Which solvable potential comes closest to a string-breaking potential for charmonium?

In the continuum in three dimensions, H = −0.625∇² + V(r), in GeV and GeV⁻¹, for two quarks of mass 1.6, with V(r) = −0.5/r + (1 − e^(−0.2r)). With n radial nodes, bound the levels (n = 0, ℓ = 0), (n = 0, ℓ = 1), (n = 1, ℓ = 0) and (n = 0, ℓ = 2) by pointwise comparison with solvable potentials. Errors, in brackets, are relative to the binding energy below V(∞) = 1.

Bounds are rounded outwards (lower ones down, upper ones up). Errors and the gap come from the printed numbers.

Let U be V plus the centrifugal term. If U − W ≥ c everywhere, min–max puts each level above c plus W's level, and U − W ≤ c puts it below. Each c is proved in interval arithmetic, for rounded parameters. Only some of the forms tried are listed. On each side the last is the best, leaving aside any that barely improves on a simpler one. Errors are measured from the middle of the node count's interval.

For n = 0, ℓ = 0, U = −0.5/r + (1 − e^(−0.2r)), and a validated node count gives 0.2782 < E < 0.2783.
- The Coulomb form, W = 0.625[s(s − 1)/r² − b/r], has the level 0.625[−b²/(2n + 2s)²]. With s = 1 and b = 1.33: W = −0.83125/r and U − W ≥ 0.48, tightest at r ≈ 1.5. Adding 0.625[−(1.33/2)²] ≈ −0.2764 gives E ≥ 0.203 (10%).
- The Pöschl–Teller form, W = 0.625[α²s(s − 1)/sinh²(αr) − α²b(b + 1) sech²(αr)], has the level 0.625[−α²(b − s − 2n)²] if b > s + 2n. With α = 0.61, s = 0.76 and b = 1.53: W = −0.0424194/sinh²(0.61r) − 0.90022618125 sech²(0.61r) and U − W ≥ 0.3564, tightest at r ≈ 0.48 and 2.3. Adding 0.625[−(0.61·0.77)²] ≈ −0.1379 gives E ≥ 0.218 (8.3%).
- From below, the search found no gain from moving s away from 1 in the Coulomb form.
- The oscillator form, W = 0.625[s(s − 1)/r² + b²r²], has the level 0.625[b(4n + 2s + 1)]. With s = 1 and b = 0.27: W = 0.0455625r² and U − W ≤ −0.0893, tightest at r ≈ 2.4. Adding 0.625[0.27·3] ≈ 0.5063 gives E ≤ 0.417 (19%).
- Pöschl–Teller, with α = 0.27, s = 1 and b = 4.69: W = −1.21588543125 sech²(0.27r) and U − W ≤ 1.0007, tightest at r ≈ 2.1 and ∞. Adding 0.625[−(0.27·3.69)²] ≈ −0.6204 gives E ≤ 0.381 (14%).
- The trigonometric Rosen–Morse form, W = 0.625[s(s − 1)α²/sin²(αr) − bα cot(αr)], has the level 0.625[−b²/(2n + 2s)² + α²(n + s)²] inside a wall at π/α. With α = 0.48, s = 1.1 and b = 1.22: W = 0.01584/sin²(0.48r) − 0.366 cot(0.48r) and U − W ≤ 0.3194, tightest at r ≈ 0.64 and 2.7. Adding 0.625[0.528² − (1.22/2.2)²] ≈ −0.0180 gives E ≤ 0.302 (3.3%).
- From above, the search found no gain from moving s away from 1 in the oscillator form.
The gap is 12%. This is how far the two best curves lie from U:
r | 0.45 | 1 | 1.9 | 3.1 | 4.7
probability inside r | 2% | 15% | 50% | 85% | 98%
Pöschl–Teller, below | 0.003 | 0.059 | 0.011 | 0.027 | 0.159
trigonometric Rosen–Morse, above | 0.021 | 0.009 | 0.008 | 0.004 | 0.142

For n = 0, ℓ = 1, U = −0.5/r + (1 − e^(−0.2r)) + 1.25/r², and a validated node count gives 0.60537 < E < 0.60538.
- Coulomb, with s = 2 and b = 2.51: W = 1.25/r² − 1.56875/r and U − W ≥ 0.8066, tightest at r ≈ 3.2. Adding 0.625[−(2.51/4)²] ≈ −0.2461 gives E ≥ 0.560 (11%).
- Pöschl–Teller, with α = 0.24, s = 1.67 and b = 3.86: W = 0.0402804/sinh²(0.24r) − 0.6753456 sech²(0.24r) and U − W ≥ 0.77032, tightest at r ≈ 1.9 and 4.8. Adding 0.625[−(0.24·2.19)²] ≈ −0.17266 gives E ≥ 0.5976 (2.0%).
- Pöschl–Teller, with α = 0.19, s = 2 and b = 6: W = 0.045125/sinh²(0.19r) − 0.947625 sech²(0.19r) and U − W ≤ 1.0014, tightest at r ≈ 3.5 and ∞. Adding 0.625[−(0.19·4)²] ≈ −0.3610 gives E ≤ 0.641 (9.0%).
- Kratzer, with s = 3.2 and b = 5.83: W = 4.4/r² − 3.64375/r and U − W ≤ 1.1498, tightest at r ≈ 2.8 and 12. Adding 0.625[−(5.83/6.4)²] ≈ −0.5186 gives E ≤ 0.632 (6.7%).
- Trigonometric Rosen–Morse, with α = 0.21, s = 2.39 and b = 2.83: W = 0.09156538125/sin²(0.21r) − 0.3714375 cot(0.21r) and U − W ≤ 0.67359, tightest at r ≈ 1.9 and 4.9. Adding 0.625[0.5019² − (2.83/4.78)²] ≈ −0.06164 gives E ≤ 0.6120 (1.7%).

For n = 1, ℓ = 0, U = −0.5/r + (1 − e^(−0.2r)), and a validated node count gives 0.6873 < E < 0.6874.
- Coulomb, with s = 1 and b = 2.52: W = −1.575/r and U − W ≥ 0.8086, tightest at r ≈ 3.2. Adding 0.625[−(2.52/4)²] ≈ −0.2481 gives E ≥ 0.560 (41%).
- Pöschl–Teller, with α = 0.32, s = 0.7 and b = 3.71: W = −0.01344/sinh²(0.32r) − 1.1183424 sech²(0.32r) and U − W ≥ 0.7019, tightest at r ≈ 0.51 and 5.2. Adding 0.625[−(0.32·1.01)²] ≈ −0.0653 gives E ≥ 0.636 (16%).
- Kratzer, with s = 2.52 and b = 5.25: W = 2.394/r² − 3.28125/r and U − W ≤ 1.1257, tightest at r ≈ 2.2 and 14. Adding 0.625[−(5.25/7.04)²] ≈ −0.3476 gives E ≤ 0.779 (29%).
- Pöschl–Teller, with α = 0.16, s = 1 and b = 6.75: W = −0.837 sech²(0.16r) and U − W ≤ 1.0011, tightest at r ≈ 4.7 and ∞. Adding 0.625[−(0.16·3.75)²] ≈ −0.2250 gives E ≤ 0.777 (29%).
- Trigonometric Rosen–Morse, with α = 0.25, s = 1.28 and b = 1.88: W = 0.014/sin²(0.25r) − 0.29375 cot(0.25r) and U − W ≤ 0.6223, tightest at r ≈ 6.0. Adding 0.625[0.57² − (1.88/4.56)²] ≈ 0.0968 gives E ≤ 0.720 (10%).

For n = 0, ℓ = 2, U = −0.5/r + (1 − e^(−0.2r)) + 3.75/r², and a validated node count gives 0.78186 < E < 0.78187.
- Coulomb, with s = 3 and b = 3.69: W = 3.75/r² − 2.30625/r and U − W ≥ 0.9933, tightest at r ≈ 4.9. Adding 0.625[−(3.69/6)²] ≈ −0.2364 gives E ≥ 0.756 (12%).
- Pöschl–Teller, with α = 0.18, s = 2.6 and b = 4.96: W = 0.08424/sinh²(0.18r) − 0.5986224 sech²(0.18r) and U − W ≥ 0.89139, tightest at r ≈ 6.7. Adding 0.625[−(0.18·2.36)²] ≈ −0.11278 gives E ≥ 0.7786 (1.5%).
- Pöschl–Teller, with α = 0.16, s = 3 and b = 6.53: W = 0.096/sinh²(0.16r) − 0.7867344 sech²(0.16r) and U − W ≤ 1.0003, tightest at r ≈ 4.9 and ∞. Adding 0.625[−(0.16·3.53)²] ≈ −0.1994 gives E ≤ 0.801 (8.8%).
- Kratzer, with s = 4.14 and b = 6.6: W = 8.12475/r² − 4.125/r and U − W ≤ 1.18354, tightest at r ≈ 4.0 and 9.4. Adding 0.625[−(6.6/8.28)²] ≈ −0.39711 gives E ≤ 0.7865 (2.1%).
- Trigonometric Rosen–Morse, with α = 0.096, s = 3.75 and b = 5.03: W = 0.0594/sin²(0.096r) − 0.3018 cot(0.096r) and U − W ≤ 0.98463, tightest at r ≈ 3.4 and 6.9. Adding 0.625[0.36² − (5.03/7.5)²] ≈ −0.20012 gives E ≤ 0.7846 (1.3%).

By these comparisons, the step from (n = 0, ℓ = 1) up to (n = 1, ℓ = 0) is between 0.024 and 0.123, which proves their order.